Cutting a C₂₀H₁₄ hydrocarbon with four hexagons into fragments: lower bounds in the Hubbard model

The molecule is C₂₀H₁₄, with the SMILES C=C1C=C2C=CC3=CC4=CC=CC=C4C=C3C2=CC1=C. Its 20 carbons, numbered in that order, have one π orbital each, and the 23 bonds are 1–2–…–20, 2–19, 4–17, 7–16 and 9–14. The Hamiltonian is H = −t Σ hᵢⱼ + U Σ nᵢ↑nᵢ↓, where hᵢⱼ = Σσ (c†ᵢσ cⱼσ + h.c.) hops along a bond. Here t = 1 and U = 4, so energies are in units of t.

We bound E₀, the lowest energy of this finite lattice model with 20 π electrons, using interacting pieces of at most six atoms.

Bounds are rounded outwards (lower ones down, upper ones up), unless marked “about”. Gaps and percentages come from the printed numbers.

From above, the best determinant found, which breaks spin symmetry with |n↑ − n↓| up to 0.89, gives −10.563 and a matrix-product state of bond dimension 300 gives E₀ ≤ −12.723, with a hopping energy of −21.7. For a lower bound, put xᵢ = nᵢ − 1 and qᵢ = xᵢ²/2. Since Σxᵢ = 0, the on-site terms equal 4Σqᵢ. If H is cut into pieces, E₀ is at least the sum of their lowest eigenvalues, each taken over all electron numbers N and spins S (Anderson's bound).

Start with the stars (an atom and its neighbours). A piece that lies inside a larger one is dropped. Each term is shared equally among those of the 18 pieces that contain it. Like pieces share a row.

piece | how many | N, S | energy ≥
−h₁₂ − (1/2)(h₂₃ + h₂,₁₉) + 4q₁ + (4/3)(q₂ + q₃ + q₁₉) | 2 | 4, 1 | −1.4082
−(1/2)(h₂₃ + h₃₄) + (4/3)(q₂ + q₃) + q₄ | 6 | 3, 1/2 | −0.8247
−(1/2)(h₃₄ + h₄₅ + h₄,₁₇) + (4/3)(q₃ + q₅) + q₄ + q₁₇ | 4 | 4, 1 | −1.1152
−(1/2)(h₄,₁₇ + h₁₆,₁₇ + h₁₇,₁₈) + q₄ + q₁₆ + q₁₇ + (4/3)q₁₈ | 2 | 4, 1 | −1.1430
−(1/2)(h₇₈ + h₈₉) + q₇ + q₉ + (4/3)q₈ | 2 | 3, 1/2 | −0.8558
−(1/2)(h₁₀,₁₁ + h₁₁,₁₂) + (4/3)(q₁₀ + q₁₁ + q₁₂) | 2 | 3, 1/2 | −0.7932

So E₀ ≥ −2×1.4082 − 6×0.8247 − 4×1.1152 − 2×1.1430 − 2×0.8558 − 2×0.7932 = −17.8094. The pieces' ground states disagree: ⟨h₂₃⟩ is 0.76 in {1, 2, 3, 19} but 1.17 in {2, 3, 4} (the trial state has 0.83), and ⟨q₂⟩ is 0.048 in {2, 18, 19, 20} but 0.154 in {1, 2, 3, 19} (the trial state has 0.124). Moving a little of a term to the piece where it contributes the higher energy raises the sum.

The next table tunes the shares, then adds a free-electron piece that spans the whole graph (its minimum is −Σ|one-electron levels|), and then lets overlapping pieces trade terms Sᵢ·Sⱼ, xᵢxⱼ and longer hops that cancel in the sum. A linking piece is a bond that those rings miss, with its neighbours if that makes at most six.

pieces | how many | atoms in each | equal | tuned | free piece | trades | gap/hopping energy | seconds
bonds | 23 | 2 | −30.30 | −30.16 | −22.55 | −22.55 | 45% | 3.5
stars | 18 | 3–4 | −17.81 | −15.31 | −15.31 | −15.23 | 12% | 4.1
connected triples | 34 | 3 | −20.04 | −18.25 | −17.83 | −17.79 | 23% | 8.1
hexagons with linking pieces | 6 | 4–6 | −16.92 | −15.99 | −15.85 | −15.71 | 14% | 9.9
connected sets of four | 56 | 4 | −19.68 | −15.11 | −15.11 | −14.59 | 8.6% | 62
bonds with all their neighbours | 21 | 4–6 | −17.27 | −14.56 | −14.56 | −14.04 | 6.1% | 63

For the bonds with all their neighbours, the three steps remove 60%, 0% and 11% of the equal shares' gap. The stars end above the hexagons with linking pieces, although the latter have up to six atoms. Without the free piece, the tuned bonds do worse than simply dropping U, which gives about −27.02.

Here is a whole certificate on the stars, with the shares from the column “tuned” rounded. A piece's slack is its mean in the trial state less its bound.

piece | copies | N, S | energy ≥ | slack
−h₁₂ − 0.8h₂₃ − 0.5h₂,₁₉ + 4(q₁ + q₂) + 0.7q₃ − 0.1q₁₉ | 1 | 3, 1/2 or 5, 1/2 | −1.445 | 0.140
−0.2(h₂₃ + h₃₄) + 0.1q₂ + 2q₃ | 1 | 3, 1/2 | −0.242 | 0.081
−0.5h₂,₁₉ − 0.7h₁₈,₁₉ − h₁₉,₂₀ − 0.1q₂ + 0.5q₁₈ + 4.1q₁₉ + 4q₂₀ | 1 | 3, 1/2 or 5, 1/2 | −1.337 | 0.108
−0.8h₃₄ − 0.6h₄₅ − 0.5h₄,₁₇ + 1.3q₃ + 4.1q₄ + 0.2q₅ − 0.1q₁₇ | 1 | 3, 1/2 or 5, 1/2 | −1.265 | 0.227
−0.4h₄₅ − 0.5h₅₆ − 0.1q₄ + 3.1q₅ + 0.8q₆ | 1 | 3, 1/2 | −0.629 | 0.107
−0.5(h₄,₁₇ + h₁₆,₁₇) − 0.7h₁₇,₁₈ + 4q₁₇ + 1.2q₁₈ | 1 | tie, 3 to 5 electrons | −1.080 | 0.202
−0.5h₅₆ − 0.4h₆₇ + 0.7q₅ + 3q₆ − 0.1q₇ | 1 | 3, 1/2 | −0.651 | 0.111
−0.6h₆₇ − 0.8h₇₈ − 0.5h₇,₁₆ + 0.2q₆ + 4.1q₇ + 1.3q₈ − 0.1q₁₆ | 1 | 3, 1/2 or 5, 1/2 | −1.265 | 0.236
−0.2(h₇₈ + h₈₉) + 1.5q₈ | 1 | tie, 2 to 4 electrons | −0.304 | 0.074
−0.5(h₇,₁₆ + h₁₆,₁₇) − 0.8h₁₅,₁₆ + 1.2q₁₅ + 3.9q₁₆ | 1 | tie, 3 to 5 electrons | −1.208 | 0.217
−0.8h₈₉ − 0.7h₉,₁₀ − 0.5h₉,₁₄ + 1.2q₈ + 4.2q₉ + 0.4q₁₀ − 0.1q₁₄ | 1 | 3, 1/2 or 5, 1/2 | −1.343 | 0.263
−0.3h₉,₁₀ − 0.4h₁₀,₁₁ − 0.1q₉ + 2.6q₁₀ + 0.5q₁₁ | 1 | 2, 0 or 4, 0 | −0.495 | 0.096
−0.5h₉,₁₄ − 0.7h₁₃,₁₄ − 0.8h₁₄,₁₅ − 0.1q₉ + 0.5q₁₃ + 4.3q₁₄ + q₁₅ | 1 | 3, 1/2 or 5, 1/2 | −1.338 | 0.263
−0.6h₁₀,₁₁ − 0.5h₁₁,₁₂ + q₁₀ + 3.7q₁₁ − 0.2q₁₂ | 1 | 2, 0 or 4, 0 | −0.787 | 0.121
−0.5h₁₁,₁₂ − 0.6h₁₂,₁₃ − 0.2q₁₁ + 3.7q₁₂ + q₁₃ | 1 | 2, 0 or 4, 0 | −0.787 | 0.122
−0.4h₁₂,₁₃ − 0.3h₁₃,₁₄ + 0.5q₁₂ + 2.5q₁₃ − 0.1q₁₄ | 1 | 2, 0 or 4, 0 | −0.505 | 0.095
−0.2(h₁₄,₁₅ + h₁₅,₁₆) − 0.1q₁₄ + 1.8q₁₅ + 0.2q₁₆ | 1 | 2, 0 or 4, 0 | −0.266 | 0.080
−0.3(h₁₇,₁₈ + h₁₈,₁₉) + 0.1q₁₇ + 2.3q₁₈ | 1 | 3, 1/2 | −0.436 | 0.116

So E₀ ≥ −1.445 − 0.242 − 1.337 − 1.265 − 0.629 − 1.080 − 0.651 − 1.265 − 0.304 − 1.208 − 1.343 − 0.495 − 1.338 − 0.787 − 0.787 − 0.505 − 0.266 − 0.436 = −15.383. The slacks add up to 2.659, which is this certificate's gap up to rounding, and 10% of that lies in the piece on {8, 9, 10, 14}. The best entry in the table of all the cuts gives −14.04 ≤ E₀ ≤ −12.723.